Which operators carry a lower bound: 8 electrons in 6 orbitals of difluorocarbene with its C–F3 bond stretched to 1.50 Å

Difluorocarbene (CF₂, SMILES F[C]F, with its heavy atoms numbered from the left), with its C–F3 bond stretched from 1.30 to 1.50 Å. It lies in the xy plane. We keep 8 electrons in 6 delocalized RHF/6-31G* orbitals, named by their main parts, and freeze the other 16. Filled in the mean field: 1 = σ(C–F3), 2 = p(F3), 3 = pz(F3), 4 = sp(C) + p(F3). Empty: 5 = pz(C), 6 = σ*(C–F3).

Let a_p and b_p remove an up and a down electron from orbital p, and E_pq = a_p†a_q + b_p†b_q. Then H = Σ h_pq E_pq + ½ Σ (pq|rs) (E_pq E_rs − δ_qr E_ps) is defined by these rounded integrals, with h_pq = h_qp and (pq|rs) = (qp|rs) = (rs|pq). Any others are set to zero. That can drop small repulsion integrals, apart from their mean field, which we add to h. With that and the rounding, this H is only a model of the active space. Energies are in millihartree.
h11 = −5334, h22 = −4903, h33 = −5016, h44 = −3544, h55 = −3136, h66 = −3798, h12 = −155, h14 = 516, h16 = 563, h24 = −507, h26 = 171, h35 = 370, h46 = −530
(11|11) = 812, (11|22) = 666, (11|33) = 682, (11|44) = 476, (11|55) = 459, (11|66) = 642, (22|22) = 781, (22|33) = 735, (22|44) = 419, (22|55) = 360, (22|66) = 523, (33|33) = 848, (33|44) = 394, (33|55) = 354, (33|66) = 522, (44|44) = 582, (44|55) = 513, (44|66) = 511, (55|55) = 583, (55|66) = 514, (66|66) = 619
(12|12) = 59, (13|13) = 57, (14|14) = 65, (15|15) = 28, (16|16) = 155, (23|23) = 39, (24|24) = 88, (25|25) = 10, (26|26) = 26, (34|34) = 12, (35|35) = 40, (36|36) = 21, (45|45) = 71, (46|46) = 74, (56|56) = 31
(11|12) = 32, (11|14) = −102, (11|16) = −79, (11|24) = 71, (11|26) = −34, (11|35) = −47, (11|46) = 109, (22|12) = 46, (22|14) = −105, (22|16) = −146, (22|24) = 142, (22|26) = −38, (22|35) = −92, (22|46) = 98, (33|12) = 40, (33|14) = −122, (33|16) = −161, (33|24) = 140, (33|26) = −35, (33|35) = −119, (33|46) = 113, (44|12) = −30, (44|14) = 31, (44|16) = 21, (44|24) = −56, (44|26) = 14, (44|35) = 17, (44|46) = −29, (55|12) = −13, (55|14) = 43, (55|16) = 79, (55|24) = −62, (55|26) = 7, (55|35) = 44, (55|46) = −18, (66|12) = 10, (66|14) = −29, (66|16) = 10, (66|24) = 3, (66|26) = −9, (66|35) = −6, (66|46) = 33
(12|14) = −10, (12|16) = −26, (12|24) = 7, (12|26) = −25, (12|35) = −12, (13|15) = 7, (13|23) = 6, (13|25) = −6, (13|34) = −15, (13|36) = −23, (13|45) = 18, (13|56) = 20, (14|16) = 76, (14|24) = −62, (14|26) = 3, (14|35) = 36, (14|46) = −42, (15|23) = −2, (15|25) = −10, (15|34) = 7, (15|36) = 11, (15|45) = 33, (15|56) = 20, (16|24) = −72, (16|26) = 13, (16|35) = 60, (16|46) = −41, (23|25) = −7, (23|34) = 11, (23|36) = −4, (23|45) = −6, (24|26) = −6, (24|35) = −45, (24|46) = 53, (25|34) = −6, (25|45) = −22, (25|56) = −4, (26|35) = 8, (26|46) = −17, (34|36) = 11, (34|45) = 7, (35|46) = −27, (36|45) = 3, (36|56) = 2, (45|56) = 14

E₀ is the lowest energy of this finite-basis H for 8 electrons with total spin 0. ⟨H⟩ is linear in the moments γ_pq = ⟨E_pq⟩ and Γ(pq|rs) = ⟨E_pq E_rs⟩ − δ_qr γ_ps, the spin-free one- and two-electron reduced density matrices (RDMs). As H is real, we can take the state to be real, with γ_pq = γ_qp and Γ(pq|rs) = Γ(rs|pq) = Γ(qp|sr). Minimizing ⟨H⟩ over all values of the moments that meet a chosen set of necessary conditions is a semidefinite program, and gives a lower bound (the variational 2-RDM method, or bootstrap).

Our operators are the excitations E_pq, the triplet excitations M_pq = √6 b_p†a_q, the singlet pairs S_pq = b_q a_p + b_p a_q, the triplet pairs T_pq = √6 a_q a_p, the hole pairs S† and T†, and c_p = √2 a_p and c†. The square roots only clear fractions. Averaging a state over all directions of its spin leaves γ and Γ unchanged, so we always do so, for trial states too. Then γ and Γ determine the averages of our operators' products. Normal ordering gives
⟨E_pq†E_rs⟩ = δ_pr γ_qs + Γ(qp|rs)
⟨M_pq†M_rs⟩ = 3δ_pr γ_qs − Γ(qp|rs) − 2Γ(qs|rp)
⟨S_pq†S_rs⟩ = Γ(pr|qs) + Γ(ps|qr)

The N-representability conditions that we impose are:
- Sum rules, two for the number of electrons and one for the total spin: Σ γ_pp = 8, Σ_r Γ(pq|rr) = 7γ_pq and Σ_r Γ(pr|rq) = −2γ_pq.
- Box bounds: 0 ≤ γ_pp ≤ 2, 0 ≤ Γ(pp|qq) ≤ 4, and any other γ is within ±1 and Γ within ±2.
- ⟨A†A⟩ ≥ 0 for each single operator A above.
- The square O†O has ⟨O†O⟩ ≥ 0 for every real combination O of the operators in a chosen basis, so that their moment matrix ⟨A†B⟩ is positive semidefinite. It has a block for each type of operator, and the constant 1 counts as type E. Complete blocks give the P (S, T), Q (S†, T†) and G (E, M) conditions.

This H is small enough to diagonalize, so we do that first. To make a trial state, we take the main kets of the exact lowest state, and optimize and round their amplitudes. This trial state, which we don't normalize, gives an upper bound. In its kets, pq creates the singlet pair a_p†b_q† + a_q†b_p†, and pp creates a_p†b_p†.
ψ = 500|11 22 33 44⟩ − 62|11 22 33 55⟩ − 36|22 33 44 66⟩ − 30|11 22 33 66⟩ + 23|11 22 35 44⟩ + 17|14 22 33 55⟩ − 16|11 22 44 55⟩ − 16|11 24 33 55⟩ + 15|11 22 35 46⟩ − 15|16 22 35 44⟩ − 14|14 22 33 66⟩ − 7|11 33 44 66⟩ − 7|22 33 44 55⟩ − 6|11 22 44 66⟩ − 6|11 24 33 66⟩ + 6|22 33 55 66⟩ + 5|16 22 33 44⟩ − 4|11 26 35 44⟩ − 4|11 33 44 55⟩ − 4|12 33 44 55⟩ + 4|12 33 44 66⟩ + 4|13 22 44 56⟩ + 4|14 22 35 66⟩ + 4|16 22 44 55⟩ + 4|22 35 44 66⟩ − 3|11 22 46 55⟩
Its energy is U ≈ −21767.938, and its correlation energy, counted from its first ket, is 45. The orbitals hold 1.98, 2.00, 1.98, 1.95, 0.05 and 0.03 electrons, each rounded separately. By the gap we mean U minus the lower bound, and by a gain or loss a rise or fall of the lower bound. We also use E₀ to judge our progress and decide when to stop.

We start with all 157 operators in the basis. The bound is then −21770.272, and the gap is 2.334. Adding the T1 and T2 conditions as well, ⟨O†O + OO†⟩ ≥ 0 for every cubic O, would leave 0.527. The question is which of our operators the bound needs, if we let the gap grow to a limit of about 18. Choices are made before rounding, and ties or very near ties are broken arbitrarily. Gains, losses and computed bounds follow from the rounded gaps, so a very small gain or loss shows as zero. Moments, matrix entries, weights and other diagnostics are each rounded from unrounded values, so they can disagree in the last digits, or show as zero when small. Numbers are computed in floating point unless they are called proved. Proved bounds are rounded outwards, and the windows between them come from the printed numbers, as do percentages. By the minimizer we mean the optimal moments, taken near their analytic centre if they aren't unique.

Leaving aside the smallest blocks:
block | operators | gap without it | gap with no other block
E | 37 | 60.6 | 71.5
M | 36 | 4.89 | 1440
S | 21 | 3.32 | 8419
S† | 21 | 14.91 | 7331
T | 15 | 2.334 | 16765
T† | 15 | 5.73 | 16655

The dual solution is a certificate: it writes ⟨H⟩ as the bound plus nonnegative terms, such as weighted squares. A term's slack is its value in ψ, so the slacks add up to the gap and show where the bound, or ψ, falls short. In a tight certificate, an operator's square can therefore have a large weight only if the operator nearly annihilates ψ. A certificate's split into squares isn't unique, so squares that we quote in different places can come from different splits.

These are some of the certificate's main squares:
weight | operator | slack
376 | E16 − 0.29 E46 + 0.26 E35 + 0.24 E55 + … | 0.40
169 | T16† − 0.21 T46† + 0.13 T14† + 0.1 T35† + … | 0.10
149 | S14† + 0.46 S44† − 0.46 S24† − 0.35 S11† + … | 0.10
140 | T13† + 0.39 T34† − 0.12 T15† − 0.08 T25† + … | 0.02
89 | S11† + 0.68 S44† − 0.51 S24† − 0.27 S26† + … | 0.24
67 | E46 − 0.68 E35 − 0.49 E55 + 0.89 + … | 0.20
54 | T36† + 0.56 T15† + 0.31 T34† − 0.21 T45† + … | 0.05
37 | M14 + 0.85 M44 + 0.43 M41 − 0.32 M66 + … | 0.24
36 | S66 + 0.29 S55 + 0.19 S16 + 0.1 S44 + … | 0.12
Since E16 puts an electron into the nearly full σ(C–F3), it nearly annihilates ψ, and its square averages to only 0.022 there.
Since T16† puts an electron into the nearly full σ(C–F3), it nearly annihilates ψ, and its square averages to only 0.0085 there.
To see why S66 and S44 go together, note that S66|11 22 33 66⟩ = S44|11 22 33 44⟩. These kets have amplitudes −30 and 500 in ψ, so they cancel in S66 + 0.06 S44. Its square averages to 0.031 in ψ, against 0.044 for S66 alone.

We first remove the whole of blocks T, c and c†, which leaves a gap of 2.334. We then try removing each operator in turn, and drop E13, E22, E25, E32, E43, M11, M13, M15, M21, M22, M23, M25, M32, M43, M52, M54, M62, M63, S12, S13, S15, S23, S25, S26, S34, S35, S36, S45, S46 and S56, which add little. That leaves a gap of 2.421. From here we remove one operator at a time. Removing an operator is like adding an infinite ε to its diagonal entry in the moment matrix. As ε grows, the bound falls at the rate Z, the operator's diagonal entry in the certificate's Gram matrix. But Z shrinks as other operators take over, at first over the range r = −Z/(dZ/dε). So Zr is a rough guide to the loss. It is usually too low, and far too low if the others can't take over fully. One extra solve gives Z and r for every operator, from the interior-point solver's Hessian on the central path at a barrier weight of gap/200. The first time, we try every removal by solving again. After that we try the four with the least Zr, five at random, and those that lost least when last tried. We take the one that loses least, and the tables show it with a random sample of the others that we tried.

Next we remove these, with the gap after each: E66 → 2.423; M34 → 2.430; E21 → 2.442; M31 → 2.454; M65 → 2.471; M51 → 2.481; M36 → 2.481; M45 → 2.481; M56 → 2.481; E23 → 2.490; M64 → 2.512; S16 → 2.532; M33 → 2.552; M26 → 2.589.

With 86 operators left, the gap is 2.589. We try 13 removals, and show 7.
operator | Z | r | Zr | loss
E12 | 3.0 | 0.018 | 0.054 | 0.067
E34 | 13 | 0.0093 | 0.12 | 0.218
E35 | 59 | 0.061 | 3.6 | 10.35
E52 | 0.044 | 1.2 | 0.053 | 0.052
E65 | 1.1 | 0.039 | 0.043 | 0.243
S11 | 0.25 | 1.8 | 0.45 | 0.89
S22 | 0.020 | 2.5 | 0.050 | 0.069
We remove E52, which moves an electron from p(F3) to pz(C).

With 85 operators left, the gap is 2.641. We try 11 removals, and show 8.
operator | Z | r | Zr | loss
E11 | 1.8 | 0.024 | 0.043 | 0.071
E12 | 3.2 | 0.018 | 0.058 | 0.072
E36 | 35 | 0.0088 | 0.31 | 0.62
E62 | 0.22 | 1.7 | 0.37 | 0.65
E63 | 0.049 | 1.2 | 0.059 | 0.069
S14 | 0.034 | 1.1 | 0.037 | 0.061
S22 | 0.020 | 2.5 | 0.050 | 0.071
T24† | 33 | 0.015 | 0.50 | 2.50
We remove S14, which takes a singlet pair from σ(C–F3) and sp(C) + p(F3).

With 84 operators left, the gap is 2.702. We try 11 removals, and show 6.
operator | Z | r | Zr | loss
E11 | 1.7 | 0.024 | 0.041 | 0.063
E64 | 2.2 | 2.2 | 4.8 | 9.38
E65 | 1.4 | 0.039 | 0.055 | 0.274
M66 | 4.3 | 0.028 | 0.12 | 0.289
S26† | 102 | 0.015 | 1.5 | 155.9
S56† | 0.75 | 1.5 | 1.1 | 2.07
We remove E11, which counts the electrons in σ(C–F3).

Next we remove these, with the gap after each: S22 → 2.832; E12 → 2.902; E63 → 2.981; M24 → 3.09; S33 → 3.23; M55 → 3.39; E51 → 3.57.

With 76 operators left, the gap is 3.57. We try 12 removals, and show 6.
operator | Z | r | Zr | loss
E14 | 13 | 0.015 | 0.20 | 0.34
E31 | 8.4 | 0.019 | 0.16 | 0.30
E34 | 15 | 0.010 | 0.15 | 0.28
M66 | 4.2 | 0.030 | 0.13 | 0.28
S24 | 0.10 | 1.2 | 0.12 | 0.17
T45† | 13 | 0.010 | 0.13 | 0.65
We remove S24, which takes a singlet pair from p(F3) and sp(C) + p(F3).
The new minimizer has Γ(46|46) = −0.137 (−0.115 in ψ; coefficient 74 in ⟨H⟩, counting every term with this moment) and Γ(16|16) = −0.155 (−0.139 in ψ; coefficient 155 in ⟨H⟩). For A = S66, B = S11, C = S44 and D = S24,
⟨A†A⟩ = 2Γ(66|66) = 0.0457
⟨A†B⟩ = 2Γ(16|16) = −0.3106, ⟨B†B⟩ = 2Γ(11|11) = 3.94
⟨A†C⟩ = 2Γ(46|46) = −0.2741, ⟨B†C⟩ = 2Γ(14|14) = 0.028, ⟨C†C⟩ = 2Γ(44|44) = 3.87
⟨A†D⟩ = 2Γ(26|46) = 0.083, ⟨B†D⟩ = 2Γ(12|14) = −0.01, ⟨C†D⟩ = 2Γ(24|44) = 0.00, ⟨D†D⟩ = Γ(22|44) + Γ(24|42) = 1.95
So O = A + 0.08B + 0.07C − 0.04D has ⟨O†O⟩ = −0.0013, against 0.012 in ψ.

Next we remove these, with the gap after each: M66 → 4.01; M35 → 4.11; M16 → 4.11; M53 → 4.12.

With 71 operators left, the gap is 4.12. We try 9 removals, and show 8.
operator | Z | r | Zr | loss
E15 | 17 | 0.029 | 0.49 | 1.88
E31 | 5.5 | 0.020 | 0.11 | 0.20
E34 | 11 | 0.010 | 0.11 | 0.20
E61 | 4.8 | 1.9 | 9.1 | 15.62
E65 | 0.62 | 0.057 | 0.035 | 0.54
M61 | 0.012 | 3.8 | 0.046 | 0.04
S11 | 0.18 | 1.9 | 0.34 | 0.71
S12† | 285 | 0.027 | 7.7 | 469
We remove M61, which moves an electron from σ(C–F3) to σ*(C–F3) and flips its spin.

Next we remove these, with the gap after each: E31 → 4.36; E34 → 4.60; M12 → 4.92.

With 67 operators left, the gap is 4.92. We try 12 removals, and show 6.
operator | Z | r | Zr | loss
1 | 96 | 0.0014 | 0.13 | 0.38
E15 | 24 | 0.034 | 0.82 | 2.20
E65 | 1.0 | 0.055 | 0.055 | 0.97
S55 | 1.9 | 0.10 | 0.19 | 0.72
T35† | 48 | 0.011 | 0.53 | 60.6
T46† | 11 | 0.17 | 1.9 | 2.50
We remove the constant.

With 66 operators left, the gap is 5.30. We try 12 removals, and show 6.
operator | Z | r | Zr | loss
E14 | 12 | 0.024 | 0.29 | 0.66
E24 | 20 | 0.0067 | 0.13 | 0.33
E65 | 1.8 | 0.053 | 0.10 | 1.30
M46 | 3.8 | 0.086 | 0.33 | 0.44
S15† | 45 | 0.049 | 2.2 | 77.9
S45† | 31 | 0.065 | 2.0 | 5.85
We remove E24, which moves an electron from sp(C) + p(F3) to p(F3). That makes E33 matter more: its loss rises from 4.26 to 6.07.
The new minimizer has γ44 = 1.945 (1.954 in ψ) and Γ(24|64) = −0.008 (0.000 in ψ; coefficient 106 in ⟨H⟩). For A = E24, B = E46, C = E55 and D = E64,
⟨A†A⟩ = γ44 + Γ(24|42) = 0.0082
⟨A†B⟩ = Γ(24|64) = −0.0083, ⟨B†B⟩ = γ66 + Γ(46|64) = 0.031
⟨A†C⟩ = Γ(24|55) = 0.0268, ⟨B†C⟩ = Γ(46|55) = 0.0052, ⟨C†C⟩ = γ55 + Γ(55|55) = 0.115
⟨A†D⟩ = Γ(24|46) = −0.004, ⟨B†D⟩ = Γ(46|46) = −0.160, ⟨C†D⟩ = Γ(46|55) = 0.01, ⟨D†D⟩ = γ44 + Γ(46|64) = 1.94
So O = A + 0.5B − 0.3C + 0.04D has ⟨O†O⟩ = −0.0035, against 0.0035 in ψ.

Next we remove M46, which leaves a gap of 6.06.

With 64 operators left, the gap is 6.06. We try 12 removals, and show 7.
operator | Z | r | Zr | loss
E14 | 10 | 0.028 | 0.28 | 0.66
E41 | 5.7 | 0.046 | 0.26 | 0.40
E61 | 5.0 | 1.8 | 9.0 | 15.51
E62 | 0.40 | 1.8 | 0.72 | 1.09
E65 | 1.4 | 0.052 | 0.073 | 1.14
S23† | 299 | 0.013 | 3.9 | 188.9
T56† | 0.26 | 5.5 | 1.4 | 2.38
We remove E41, which moves an electron from σ(C–F3) to sp(C) + p(F3).

With 63 operators left, the gap is 6.46. We try 13 removals, and show 8.
operator | Z | r | Zr | loss
E14 | 17 | 0.044 | 0.75 | 1.36
E65 | 1.1 | 0.083 | 0.091 | 1.09
M42 | 2.5 | 0.15 | 0.38 | 0.62
S44† | 77 | 0.60 | 46 | 284.8
T12† | 158 | 0.066 | 10 | 43.7
T25† | 32 | 0.0087 | 0.28 | 83.6
T45† | 32 | 0.075 | 2.4 | 11.20
T56† | 0.30 | 6.0 | 1.8 | 2.79
We remove M42, which moves an electron from p(F3) to sp(C) + p(F3) and flips its spin.
The new minimizer has γ44 = 1.943 (1.954 in ψ). For A = M44, B = M14, C = M42 and D = M41,
⟨A†A⟩ = 3γ44 − 3Γ(44|44) = 0.022
⟨A†B⟩ = −3Γ(14|44) = −0.017, ⟨B†B⟩ = 3γ44 − 2Γ(11|44) − Γ(14|41) = 0.040
⟨A†C⟩ = 3γ24 − 3Γ(24|44) = 0.054, ⟨B†C⟩ = −3Γ(14|24) = 0.019, ⟨C†C⟩ = 3γ22 − 2Γ(22|44) − Γ(24|42) = 0.15
⟨A†D⟩ = 3γ14 − 3Γ(14|44) = −0.012, ⟨B†D⟩ = −3Γ(14|14) = −0.052, ⟨C†D⟩ = 3γ12 − 2Γ(12|44) − Γ(14|42) = 0.002, ⟨D†D⟩ = 3γ11 − 2Γ(11|44) − Γ(14|41) = 0.14
So O = A + 0.7B − 0.4C + 0.3D has ⟨O†O⟩ = −0.029, against 0.0083 in ψ.

Next we remove S11, which leaves a gap of 7.73.

With 61 operators left, the gap is 7.73. We try 11 removals, and show 6.
operator | Z | r | Zr | loss
E36 | 59 | 0.020 | 1.2 | 2.34
E42 | 6.6 | 0.088 | 0.58 | 0.90
E54 | 1.2 | 1.1 | 1.3 | 2.73
S55 | 3.2 | 0.056 | 0.18 | 1.15
S45† | 42 | 0.087 | 3.7 | 23.2
S55† | 3.9 | 10 | 39 | 232.7
We remove E42, which moves an electron from p(F3) to sp(C) + p(F3).

Next we remove these, with the gap after each: E65 → 9.64; E62 → 10.87; M41 → 12.12.

With 57 operators left, the gap is 12.12. We try 10 removals, and show 8.
operator | Z | r | Zr | loss
E14 | 14 | 0.036 | 0.50 | 0.94
E15 | 19 | 0.024 | 0.46 | 1.51
M14 | 10 | 0.025 | 0.25 | 0.39
M44 | 7.1 | 0.042 | 0.30 | 0.39
S44 | 0.44 | 1.7 | 0.75 | 1.16
S13† | 281 | 0.15 | 42 | 136.6
S33† | 143 | 0.18 | 26 | 545
T25† | 44 | 0.033 | 1.5 | 211.3
We remove M14, which moves an electron from sp(C) + p(F3) to σ(C–F3) and flips its spin.
The new minimizer has γ44 = 1.932 (1.954 in ψ). For A = M44 and B = M14,
⟨A†A⟩ = 3γ44 − 3Γ(44|44) = 0.012
⟨A†B⟩ = −3Γ(14|44) = −0.040, ⟨B†B⟩ = 3γ44 − 2Γ(11|44) − Γ(14|41) = 0.027
So O = A + 0.8B has ⟨O†O⟩ = −0.035, against 0.026 in ψ.

Next we remove these, with the gap after each: M44 → 12.51; E36 → 13.24.

With 54 operators left, the gap is 13.24. We try 9 removals, and show 7.
operator | Z | r | Zr | loss
E14 | 14 | 0.033 | 0.46 | 0.77
S44 | 0.49 | 1.6 | 0.78 | 1.29
S55 | 6.2 | 0.10 | 0.62 | 34.3
S44† | 66 | 0.52 | 34 | 841
S66† | 4.1 | 5.5 | 23 | 124.6
T35† | 46 | 0.0050 | 0.23 | 108.0
T45† | 38 | 0.063 | 2.4 | 165.6
We remove E14, which moves an electron from sp(C) + p(F3) to σ(C–F3).

Next we remove these, with the gap after each: S44 → 15.39; E54 → 17.21.

Every removal that we try now would take the gap past our limit, so we stop. A check of all the removals shows that the cheapest, of E15, would raise it to 19.49. We end with these 51 operators, for which the bound is −21785.15 and the gap is 17.21:
Complete blocks: S†, T†
Block E: E15, E16, E26, E33, E35, E44, E45, E46, E53, E55, E56, E61, E64
Block S: S55, S66

Losses don't add. Two operators that can stand in for each other lose more together than the sum, and two that need each other lose less. We try a random 40 of the 826 pairs that share an orbital or a block. These are the three that lose most relative to the sum, the two that lose least, and three more at random:
A | B | without A | without B | without both
E16 | E55 | 23.0 | 35.5 | 51.0
E16 | S66† | 23.0 | 132.2 | 454
E26 | T56† | 4.03 | 4.51 | 40.1
E33 | T13† | 19.0 | 231.0 | 429
E55 | E64 | 35.5 | 14.1 | 45.7
S22† | S36† | 1043 | 37.9 | 1129
S24† | S34† | 1360 | 1050 | 2158
T24† | T26† | 86.2 | 408 | 428

The sum-of-squares certificate for the conditions that we chose, rounded to rational numbers and verified in exact arithmetic, proves E₀ ≥ −21785.15. These are some of its main squares:
weight | operator | slack
300 | S13† − 0.21 S36† − 0.2 S34† + 0.07 S45† + … | 0.2
279 | E16 + 0.4 E35 − 0.26 E33 + 0.23 E44 + … | 1.5
194 | S11† − 0.28 S16† − 0.21 S14† + 0.2 S46† + … | 1.1
185 | S14† + 0.39 S16† − 0.29 S24† − 0.27 S46† + … | 1.2
106 | E46 − 0.44 E35 + 0.31 E33 − 0.29 E44 + … | 0.9
54 | T36† + 0.77 T15† − 0.31 T45† + 0.23 T34† + … | 0.3

With the trial state, we have proved −21785.15 ≤ E₀ ≤ −21767.93, a window of 17.22, or 38% of ψ's correlation energy. Our earlier diagonalization gave E₀ ≈ −21768.45, so the lower bound is off by 16.70 and the upper by 0.52.